Random isotopes in a harmonic face-centred cubic lattice: the zero-point energy

Atoms of mass 1 on an infinite face-centred cubic lattice move in three dimensions. A spring along the unit vector d costs ½K(d·(x_i − x_j))², with K = 1 to first neighbours (6 springs per atom). Independently, with probability 1/4, each atom has its mass multiplied by 4.
Bound the quantum ground-state energy per atom, e, with ħ = 1.

Bounds and ranges, including those in percent, are rounded outwards (lower ends down, upper ends up). Gaps and other percentages come from the printed bounds.

Let ξ = 1 or 1/4 be the factor on an atom's inverse mass, so that ξ_k = ⟨ξᵏ⟩ = 13/16, 49/64, 193/256, 769/1024, 3073/4096. With D the force-constant matrix in mass-weighted coordinates, e = ½ tr √D per atom. This is 2.89205 to 2.89263 if every ξ = 1, and 1.44602 to 1.44632 if every ξ = 1/4. It is jointly concave in the ξ's and, as a trace norm, jointly convex in their square roots. By Jensen's inequality, the uniform crystal with ξ = 13/16 gives e ≤ 2.6074, and that with ξ = 49/64 = ⟨√ξ⟩² gives e ≥ 2.5305. The latter is also the energy of two pure domains, up to rounding.

At most μ₀ = 3 modes per atom can have ω > 0. The moments μ_k = tr Dᵏ per atom are sums over closed walks on the atoms. Staying has the matrix weight Σ K ddᵀ/m, and stepping along a spring −K ddᵀ/m. Using one atom j times brings a factor ξ_j:
μ₁ = 12ξ₁ = 39/4
μ₂ = 48ξ₂ + 12ξ₁² = 2859/64
μ₃ = 192ξ₃ + 144ξ₁ξ₂ + 6ξ₁³ = 486495/2048
μ₄ = 768ξ₄ + 768ξ₁ξ₃ + 396ξ₂² + 168ξ₁²ξ₂ + 9ξ₁⁴ ≈ 1368.150
μ₅ = 3072ξ₅ + 3840ξ₁ξ₄ + 4080ξ₂ξ₃ + 1200ξ₁²ξ₃ + 1230ξ₁ξ₂² + 240ξ₁³ξ₂ − 15ξ₁⁵ ≈ 8279.110

Now 2e sums ω over the modes, and μ_k sums ω²ᵏ. By Hölder's inequality, e ≤ ½√(μ₀μ₁) ≤ 2.7042 and e ≥ ½√(μ₁³/μ₂) ≥ 2.2775. Polynomials that are nonnegative for ω ≥ 0 and have no odd power beyond ω, summed over the modes, do better:
(ω − 1.5)²(ω − 2.5)²(ω² + 8ω + 19.75) = ω⁶ − 20.75ω⁴ + 238.1875ω² − 480ω + 277.734375 ≥ 0, so 960e ≤ 277.734375μ₀ + 238.1875μ₁ − 20.75μ₂ + μ₃, or e ≤ 2.5689.
ω(ω − 1.5)²(ω − 2.5)²(316ω³ + 2528ω² + 7201ω + 7680) = 316ω⁸ − 5597ω⁶ + 36387.25ω⁴ − 129135.9375ω² + 108000ω ≥ 0, so 216000e ≥ 129135.9375μ₁ − 36387.25μ₂ + 5597μ₃ − 316μ₄, or e ≥ 2.4574.

Such polynomials with n double roots need the moments up to μ_2n, and the best roots are Gauss nodes. The moments are exact, from an expansion in the fluctuations of ξ with the listed number of terms.
n | μ_2n/μ_(2n−1) | terms | e ≥ | e ≤ | gap/upper bound | seconds from n − 1 to n
2 | 5.76 | 3756 | 2.458 | 2.561 | 4.0% | 0.01
3 | 6.25 | 48852 | 2.506 | 2.541 | 1.4% | 0.1
4 | 6.52 | 590484 | 2.5239 | 2.5370 | 0.52% | 2
The moments haven't caught up with the lower bound from uniform crystals, and 2.5305 ≤ e ≤ 2.5370.

The random mixture lies at most 0.26% above two pure domains. At other probabilities, with n = 3 or the domains for the lower bound:
probability | μ₁ | μ₂ | e ≥ | e ≤ | excess over domains
0.1 | 11.1 | 53.7675 | 2.7474 (domains) | 2.7547 | at most 0.27%
0.5 | 7.5 | 30.1875 | 2.1690 (domains) | 2.1814 | at most 0.58%
0.75 | 5.25 | 16.546875 | 1.8075 (domains) | 1.8195 | at most 0.67%
0.9 | 3.9 | 8.7675 | 1.5906 (domains) | 1.5990 | at most 0.53%